Raising a lower bound a few Pauli strings at a time: one Al–B σ and one π bond and two empty orbitals of AlB at 2.20 Å

AlB, with its nuclei 2.20 Å apart along z. We keep 4 electrons in 6 delocalized RHF/cc-pVDZ orbitals, named by their main parts, and freeze the other 14. Filled in the mean field: 1 = σ(Al–B), 2 = πx(Al–B). Empty: 3 = pz(B) − σ*(Al–B), 4 = πx*(Al–B), 5 = py(B), 6 = pz(B) + σ*(Al–B).

We keep only the states in which each of the orbital pairs (1, 5) and (2, 4) holds one up and one down electron. Orbitals 3 and 6 stay empty. Each electron is then a qubit, which is 0 in the first orbital of its pair and 1 in the second. Qubits 1 and 2 are the pairs' up electrons, and 3 and 4 their down electrons. Leaving out states can only raise the energy, so a lower bound for these qubits is not one for the whole active space. In Pauli strings, with rounded coefficients in millihartree and without its constant or any very small terms, H is defined as the average of this sum and its image under the exchange of qubits 1 ↔ 3 and 2 ↔ 4:
−287 Z1 + 9 X2 − 146 Z2 + 33 Z1X2 − 12 Z1Z2 + 91 X1X3 + 11 Z1Z3 + 6 Z1X4 + 78 X2X4 − 48 X2Z4 + 13 Z2Z4

E₀ is the lowest eigenvalue of this H. Its energy is linear in the moments, the expectation values of Pauli strings. As H is real, we can take the state to be real, so that strings with an odd number of Y's have moment zero. We also average the state over the exchange, so that a string and its image have the same moment. Minimizing ⟨H⟩ over all values of the moments that meet a chosen set of necessary conditions is a semidefinite program, and gives a lower bound (the moment or sum-of-squares hierarchy, or bootstrap).

The conditions that we impose are:
- Box bounds: every moment is within ±1.
- The square O†O has ⟨O†O⟩ ≥ 0 for every real combination O of the operators in a chosen basis, so that their moment matrix ⟨A†B⟩ is positive semidefinite. The basis can hold 1 and any string on one or two qubits, times i if it has an odd number of Y's. Products follow from X² = Y² = Z² = 1, XY = iZ, YZ = iX and ZX = iY. A moment enters the program when it first appears in H or in a condition, so a larger basis can bring new unknowns. So we test a candidate on the known part of its matrix, leaving out the operators whose products with it are new moments.

This H is small enough to diagonalize, so we do that first. To make a trial state, we take the main kets of the exact lowest state, and optimize and round their amplitudes. This trial state, which we don't normalize, gives an upper bound. Its kets give the qubits in order, with Z = 1 on 0 and Z = −1 on 1.
ψ = 20|0000⟩ − 5|0101⟩ − 3|1010⟩ + |0100⟩ + |0001⟩ + |1111⟩
Its energy is U ≈ −453.700, and its correlation energy, counted from its first ket, is 33. By the gap we mean U minus the lower bound, and by a gain or loss a rise or fall of the lower bound. We also use E₀ to judge our progress and decide when to stop.

We start with these operators in the basis:
Basis: 1
The bound is then −734.0.

At each step we look for single operators or small groups that would rule out the current minimizer, and shortlist them, mainly by cheap estimates that use ψ. We try each candidate by solving again, and keep the one that raises the bound most per operator. Those that we show or work through are picked afterwards: the winner, and a sample that favours large gains and violations. Choices are made before rounding, and ties or very near ties are broken arbitrarily. Gains, losses and computed bounds follow from the rounded gaps, so a very small gain or loss shows as zero. Moments, matrix entries, weights and other diagnostics are each rounded from unrounded values, so they can disagree in the last digits, or show as zero when small. Numbers are computed in floating point unless they are called proved. Proved bounds are rounded outwards, and the windows between them come from the printed numbers, as do percentages. By the minimizer we mean the optimal moments, taken near their analytic centre if they aren't unique.

The dual solution is a certificate: it writes ⟨H⟩ as the bound plus nonnegative terms, such as weighted squares. A term's slack is its value in ψ, so the slacks add up to the gap and show where the bound, or ψ, falls short. In a tight certificate, an operator's square can therefore have a large weight only if the operator nearly annihilates ψ. A certificate's split into squares isn't unique, so squares that we quote in different places can come from different splits.

Step 1. The gap is 280.3. We try 22 candidates, and show 11.
Terms with most slack, taking at most one from each block: 91(1 + ⟨X1X3⟩) has 64; 48(1 − ⟨X2Z4⟩) has 43; 78(1 + ⟨X2X4⟩) has 42.
(a) The minimizer has ⟨X1X3⟩ = −1 (−0.30 in ψ; coefficient 91 in ⟨H⟩, counting every term with this moment) and ⟨Z1⟩ = 1. For O = Z1 + 0.7 iY1X3 − 0.7,
⟨O†O⟩ = 1.98 + 1.4⟨X1X3⟩ − 1.4⟨Z1⟩ = 1.98 − 1.40 − 1.40 = −0.82, against 0.23 in ψ.
Adding Z1 and iY1X3 would constrain ⟨X1X3⟩ and ⟨Z1⟩, whose box-bound terms have slack 64 + 13 = 77. They gain 76.9, though neither helps alone.
(b) The minimizer has ⟨X2⟩ = −1 (0.07 in ψ; coefficient 9 in ⟨H⟩), ⟨X2Z4⟩ = 1 (0.11 in ψ; coefficient −48 in ⟨H⟩) and ⟨Z2⟩ = 1. For O = Z2 − X4 − 1,
⟨O†O⟩ = 3 − 2⟨X2Z4⟩ − 2⟨Z2⟩ + 2⟨X2⟩ = 3.00 − 2.00 − 2.00 − 2.00 = −3.00, against 1.2 in ψ.
Adding Z2 and X4 would constrain ⟨X2Z4⟩, ⟨Z2⟩ and ⟨X2⟩, whose box-bound terms have slack 43 + 18 + 10 = 71. They gain 18.0, though neither helps alone.
Gains from other candidates: X2, Z2 and X4 → 49.1; X2 and Z4 → 18.0; Z2, Z4 and Z2Z4 → 26.0; Z2 and Z2X4 → 18.0; Z3 and iX1Y3 → 76.9; Z4 and iX2Y4 → 58.5; Z1X2, Z1X4 and X2X4 → 12.0; X1X3 and iY1X3 → 76.9; X2X4 and iX2Y4 → 58.5.
We keep Z1 and iY1X3. To see why Z1 and the constant go together, note that Z1|0000⟩ = |0000⟩. So this ket of ψ is annihilated by Z1 − 1. Its square averages to 0.092 in ψ, against 1.0 for Z1 alone. The new certificate has Z1 in the square of Z1 + 0.3 iY1X3 − 0.95, with weight 151, and its cross terms with Z1 supply all of the coefficient 91 of ⟨X1X3⟩ in ⟨H⟩.

Step 2. The gap is 203.4. We try 22 candidates, and show 10.
(a) The minimizer has ⟨Z1Z3⟩ = −1 (1.00 in ψ) and ⟨Z1⟩ = 0.95. For O = Z3 − Z1Z3 − 1,
⟨O†O⟩ = 3 − 4⟨Z1⟩ + 2⟨Z1Z3⟩ = 3.00 − 3.80 − 2.00 = −2.80, against 1.2 in ψ.
Adding Z3 and Z1Z3 would bring in the new moment ⟨Y1Y3⟩, and constrain ⟨Z1Z3⟩, whose box-bound term has slack 22. They gain 22.0, and separately they gain 19.7 and 22.0.
(b) The minimizer has ⟨X2⟩ = −1 (0.07 in ψ; coefficient 9 in ⟨H⟩), ⟨X2Z4⟩ = 1 (0.11 in ψ; coefficient −48 in ⟨H⟩), ⟨Z2⟩ = 1 and ⟨X2X4⟩ = −1. For O = X2 + 0.8 X4 − 0.8 X2Z4 + 1,
⟨O†O⟩ = 3.28 + 1.6⟨X2X4⟩ − 1.6⟨Z2⟩ + 3.6⟨X2⟩ − 1.6⟨X2Z4⟩ = 3.28 − 1.60 − 1.60 − 3.60 − 1.60 = −5.12, against 1.2 in ψ.
Adding X2, X4 and X2Z4 would bring in the new moment ⟨Z1X2Z4⟩, and constrain ⟨X2Z4⟩, ⟨X2X4⟩, ⟨Z1X2⟩, ⟨Z2⟩ and 2 more, whose box-bound terms have slack 43 + 42 + 35 + 18 + 16 = 154. They gain 132.9, and separately they gain 1.4, 0.3 and 0.0.
Gains from other candidates: X2, Z2 and X4 → 92.7; X2, X4 and X2X4 → 46.8; X2, X4 and Z2X4 → 132.9; Z2 → 0.6; Z2, X4 and iY2X4 → 94.0; Z1X2, Z1Z2 and Z1X4 → 92.4; Z1Z2 and Z1X4 → 30.2; Z1Z3 → 22.0.
We keep X2, X4 and X2Z4. Note that X2|0000⟩ = X2Z4|0000⟩. So this ket of ψ is annihilated by X2 − X2Z4. Its square averages to 0.25 in ψ, against 1.0 for X2 alone. The new certificate has X2 in the square of X2 − 0.97 X2Z4 + 0.52 X4 + 0.22 Z1 + …, with weight 75, and its cross terms with X2 supply all of the coefficient 33 of ⟨Z1X2⟩ in ⟨H⟩.

Step 3. The gap is 70.5. We try 29 candidates, and show 7.
(a) The minimizer has ⟨Z2Z4⟩ = −1 (0.99 in ψ) and ⟨Z2⟩ = 0.78. For O = X2 − iY2Z4 − 0.9 X2Z4,
⟨O†O⟩ = 2.81 + 2⟨Z2Z4⟩ − 3.6⟨Z2⟩ = 2.81 − 2.00 − 2.81 = −2.00, against 1.6 in ψ.
Adding iY2Z4 would bring in the new moments ⟨Y2Y4⟩ and ⟨Y1Y2X3Z4⟩, and constrain ⟨Z2Z4⟩, whose box-bound term has slack 26. It gains 25.9.
(b) For O = iY2 − X2Z4 + 0.9 X2,
⟨O†O⟩ = 2.81 + 2⟨Z2Z4⟩ − 3.6⟨Z2⟩ = 2.81 − 2.00 − 2.81 = −2.00, against 1.6 in ψ.
Adding iY2 would bring in the new moment ⟨Y1Y2X3⟩, and constrain ⟨Z2Z4⟩, whose box-bound term has slack 26. It gains 28.3.
Gains from other candidates: iY2 and iY2Z4 → 30.9; Z3 → 19.3; Z3 and Z1Z3 → 22.4; Z1Z3 → 22.0; Z1Z4 → 15.7.
We keep iY2. Note that iY2|0000⟩ = −X2|0000⟩. So this ket of ψ is annihilated by iY2 + X2. Its square averages to 0.25 in ψ, against 1.0 for iY2 alone. The new certificate has iY2 in the square of X2 + 0.61 X4 + 0.54 iY2 − 0.34 + …, with weight 40.

In tables, O combines the new operators, and perhaps some already in the basis, so that its square has a negative average at the minimizer.

Step 4. The gap is 42.2. We try 31 candidates, and show 10.
The off-diagonal moments that lower the minimizer's energy most, relative to ψ, are ⟨X2Z4⟩ = 0.79 (0.11 in ψ; coefficient −48 in ⟨H⟩), ⟨X2X4⟩ = −0.60 (−0.47 in ψ; coefficient 78 in ⟨H⟩) and ⟨X1X3⟩ = −0.314 (−0.297 in ψ; coefficient 91 in ⟨H⟩).
add | O | ⟨O†O⟩ | in ψ | gain
Z2 | Z1 − 0.8 Z2 − 0.6 X2Z4 | −0.45 | 0.52 | 18.9
Z3 | Z1 + Z3 − 1 | −2.8 | 1.2 | 19.4
Z3, Z1Z3 | Z1 + Z3 − Z1Z3 − 1 | −7.6 | 0.37 | 22.7
iZ1Y2 | X2 + 0.9 iZ1Y2 + 0.5 X4 | −0.34 | 0.082 | 4.0
iZ1Y2, iY2Z3 | iY2 − iZ1Y2 − iY2Z3 | −2.8 | 1.2 | 23.7
X1X3, Y1Y3 | X1X3 + iY1X3 − Y1Y3 | −2.8 | 1.2 | 22.2
Z1Z3 | Z1 − Z1Z3 − 1 | −2.8 | 1.2 | 22.0
X2X4 | X2X4 + 0.8 iY2 − 0.3 X4 + 0.6 | −0.091 | 1.3 | 0.5
iX2Y4 | X4 + 0.9 X2 + 0.8 iX2Y4 − 0.7 X2Z4 | −0.53 | 0.74 | 9.7
iY2Z4 | X2Z4 + 0.7 iY2Z4 − 0.7 | −0.12 | 0.59 | 2.6
We keep Z1Z3. Note that Z1Z3|0000⟩ = Z1|0000⟩. So this ket of ψ is annihilated by Z1Z3 − Z1. Its square averages to 0.092 in ψ, against 1.0 for Z1Z3 alone. The new certificate has Z1Z3 in the square of Z1 − 0.67 Z1Z3 + 0.32 iY1X3 − 0.28 + …, with weight 100.

Step 5. The gap is 20.24. We try 30 candidates, and show 10.
(a) The minimizer has ⟨X2Z4⟩ = 0.79 (0.11 in ψ; coefficient −48 in ⟨H⟩), ⟨X2⟩ = 0.22 and ⟨Z2⟩ = 0.71. For O = X2 − Z4 − X2Z4 + 1,
⟨O†O⟩ = 4 − 4⟨X2Z4⟩ − 4⟨Z2⟩ + 4⟨X2⟩ = 4.00 − 3.16 − 2.84 + 0.88 = −1.12, against 0.31 in ψ.
Adding Z4 would bring in the new moments ⟨Z1Z4⟩ and ⟨Z1Z2Z3⟩. It gains 17.20.
(b) The minimizer has ⟨Z1X2Z4⟩ = 0.71 (0.11 in ψ; coefficient 0 in ⟨H⟩) and ⟨Z1Z2⟩ = 1 (0.84 in ψ). For O = Z1 − 0.8 Z2 − 0.6 X2Z4,
⟨O†O⟩ = 2 − 1.6⟨Z1Z2⟩ − 1.2⟨Z1X2Z4⟩ = 2.00 − 1.60 − 0.85 = −0.45, against 0.52 in ψ.
Adding Z2 would bring in the new moment ⟨Z1Z2Z3⟩. It gains 18.89.
Gains from other candidates: Z3 → 0.72; iY4 → 8.70; Z1Z2 → 9.58; Z1X4 → 0.61; Z1Z4 → 17.47; Z2Z3 → 16.34; X2X4 and iY2X4 → 17.36; iX2Y4 → 9.74.
We keep Z2.

If a square averages to −v at the minimizer, forcing it up to zero should raise the bound by about kv²/2, where k is its stiffness. A new operator often gains more than that, since it allows other squares too. One extra solve gives the stiffness of every square: 1/k = gᵀ(∇²Φ)⁻¹g, where g is the gradient of that average with respect to the independent moments, and Φ = −μ Σ log det is the interior-point solver's barrier, summed over the blocks and scalar inequalities, at the central path's point with μ = gap/200. These estimates can be a poor guide, so we leave them out at steps where box bounds account for much of the gap, and out of a step's table, or its set of worked examples, if that has an estimate far above the gap.

Step 6. The gap is 1.345. We try 28 candidates, and show 10.
add | lowest eigenvector of the enlarged matrix | eigenvalue −v | eigenvector's square in ψ | k | kv²/2 | gain
Z1X2 | 0.5 Z1Z3 − 0.4 Z1X2 + 0.4 X2 − 0.6 + … | −0.031 | 0.018 | 520 | 0.25 | 0.388
Z1X2, X2Z3 | 0.5 Z1Z3 + 0.5 X2Z3 − 0.5 Z1X2 − 0.5 + … | −0.087 | 0.0001 | 130 | 0.49 | 0.531
iZ1Y2 | 0.7 Z1 − 0.4 Z1Z3 − 0.4 iY2 + 0.3 iZ1Y2 + … | −0.013 | 0.019 | 3700 | 0.31 | 0.692
Z1Z2, Z2Z3 | 0.6 Z1Z2 − 0.5 Z2Z3 + 0.5 iY2 + 0.4 X2Z4 + … | −0.036 | 0.0048 | 500 | 0.32 | 0.706
Z1X4, Z3X4 | 0.5 Z1X4 − 0.5 Z3X4 + 0.5 Z1Z3 − 0.5 + … | −0.087 | <0.0001 | 130 | 0.49 | 0.517
Z1Z4 | 0.7 X2Z4 − 0.5 X2 + 0.3 Z1Z4 + 0.2 iY2 + … | −0.0050 | 0.0046 | 5400 | 0.068 | 0.083
Z1Z4, Z3Z4 | 0.6 Z1Z4 − 0.6 Z3Z4 + 0.4 X2Z4 + 0.4 iY2 + … | −0.035 | 0.0027 | 550 | 0.34 | 0.498
iY2Z3 | 0.7 Z1 − 0.3 iY2 + 0.3 iY2Z3 − 0.3 + … | −0.013 | 0.018 | 4000 | 0.34 | 0.668
Z2Z3 | 0.5 iY2 − 0.4 Z1Z3 + 0.4 Z1 − 0.4 Z2Z3 + … | −0.021 | 0.0081 | 550 | 0.12 | 0.231
Z2Z4 | 0.6 X2 + 0.5 iY2 − 0.4 Z2Z4 + 0.4 + … | −0.0095 | 0.0069 | 5900 | 0.27 | 0.480
We keep iZ1Y2. The new certificate has iZ1Y2 in the square of Z1 + 0.3 iY1X3 + 0.09 iZ1Y2 − 0.86 + …, with weight 152.

Step 7. The gap is 0.653. We try 26 candidates, and show 7.
The minimizer has ⟨Z1X4⟩ = 0.107 (0.07 in ψ; coefficient 6 in ⟨H⟩), ⟨Z1X2⟩ = 0.050 (0.069 in ψ; coefficient 33 in ⟨H⟩), ⟨Z1⟩ = 0.954, ⟨X2⟩ = 0.076, ⟨Z1Z3⟩ = 1.000 and ⟨Z1X2Z3⟩ = 0.077. For O = Z1Z3 − 0.5 X2 + 0.5 X2Z3 − 1,
⟨O†O⟩ = 2.5 − ⟨Z1X2Z3⟩ + ⟨Z1X2⟩ − 2⟨Z1Z3⟩ − 0.5⟨Z1⟩ + ⟨X2⟩ − ⟨Z1X4⟩ = 2.500 (diagonal) − 2.535 (cross terms) = −0.035, against 0.023 in ψ.
Adding X2Z3 would bring in the new moments ⟨Z1Z4⟩, ⟨Y1X2Y3⟩ and ⟨Z1X2X4⟩, and give the enlarged matrix the lowest eigenvalue −0.021, whose eigenvector's square has stiffness 600, which suggests a gain of 0.13. It gains 0.201.
Gains from other candidates: Z3 → 0.191; Z1X4 → 0.176; Z1X4 and Z3X4 → 0.219; Z2Z3 → 0.065; Z3X4 → 0.169; iZ3Y4 → 0.054.
We keep X2Z3.

With 10 operators added, the bound is −454.152 and the gap is 0.452. We stop here, because little is left to gain in this way.

Putting every allowed operator into the basis would leave a gap of 0.381.

A cheaper search takes the candidate with the highest score per operator at each step, without trying the others. Let −v be the lowest eigenvalue that the candidate's block would have at the minimizer, and s the average in ψ of that eigenvector's square. From the same start, each score picks up to 10 operators, and stops sooner if it finds no candidate that fits. These are its picks, and the gap after each:
By the violation v: X2, X4 and X2X4 → 271.3; Z1 → 233.6; Z3 → 211.8; Z2 → 116.1; Z4 → 94.5; iX1Y3 → 19.76; iY1X3 → 17.52; X2Z4 → 2.147.
By the relative violation v/(v + s): Z2 and iY2X4 → 221.8; Z2X4 → 202.1; X4 → 185.0; Z1 → 174.5; iY1X3 → 97.3; X2 → 49.8; iY2Z3 → 49.6; X2X4 → 48.6; Z3 → 28.67.
By their product v²/(v + s): Z2, Z4 and Z2Z4 → 254.3; iY2 and iY2Z4 → 203.6; iY2Z3 → 195.5; iZ1Y2 → 136.3; iZ2Y4 → 80.3; Z1 and iY1X3 → 9.57.
The search above left 0.452 after 10 operators.

For a proof in whole numbers, we take the conditions that we chose, and leave out operators or split blocks wherever that loses little. We then search for whole numbers near their sum-of-squares certificate for 40⟨H⟩, by lattice reduction and simulated annealing, having found nothing good enough for 10⟨H⟩ or 20⟨H⟩. Each Gram matrix W below is given by its lower triangle. It is positive semidefinite, since in Gaussian elimination every pivot is positive, and so Σ W_AB ⟨A†B⟩ ≥ 0.

Z1: 6150
X2: 564 3285
1: −3550 226 3072
X2Z4: 0 −2417 −554 1916
Z1Z3: −2173 −46 370 0 1676
X4: 243 1560 64 −1146 46 747
iY1X3: 1820 163 −1048 0 −646 70 539
Z2: −202 −851 −22 637 23 −406 −59 225
iY2: 11 481 −42 −260 111 232 0 −110 166
iZ1Y2: 494 61 −415 0 −40 38 146 −24 8 68
X2Z3: 0 −25 −123 23 120 0 0 2 0 23 25
Pivots: 6150, 3233, 929, 88, 1.6, 1.9, 0.27, 0.12, 4.1, 0.82, 0.10

Subtract the averages of all these from 40⟨H⟩. For example, these coefficients of 40⟨H⟩ split as follows:
⟨Z1⟩: −11480 = −11480 (Gram matrices)
⟨X2⟩: 360 = 360 (Gram matrices)
⟨Z2⟩: −5840 = −5840 (Gram matrices)
⟨Z1X2⟩: 1320 = 1320 (Gram matrices)
⟨X1X3⟩: 3640 = 3640 (Gram matrices)
⟨Z1X4⟩: 240 = 240 (Gram matrices)
⟨X2X4⟩: 3120 = 3120 (Gram matrices)
⟨X2Z4⟩: −1920 = −1920 (Gram matrices)
⟨Z2Z4⟩: 520 = 520 (Gram matrices)
The remainder is −17869 − 300⟨Z1Z3⟩, which by the box bounds is at least −18169.
So E₀ ≥ −18169/40. The computed bound was −454.152, so this shorter proof gives up 0.073.

With the trial state, we have proved −454.225 ≤ E₀ ≤ −453.700, a window of 0.525, or 1.6% of ψ's correlation energy. Our earlier diagonalization gave E₀ ≈ −454.081, so the lower bound is off by 0.144 and the upper by 0.381.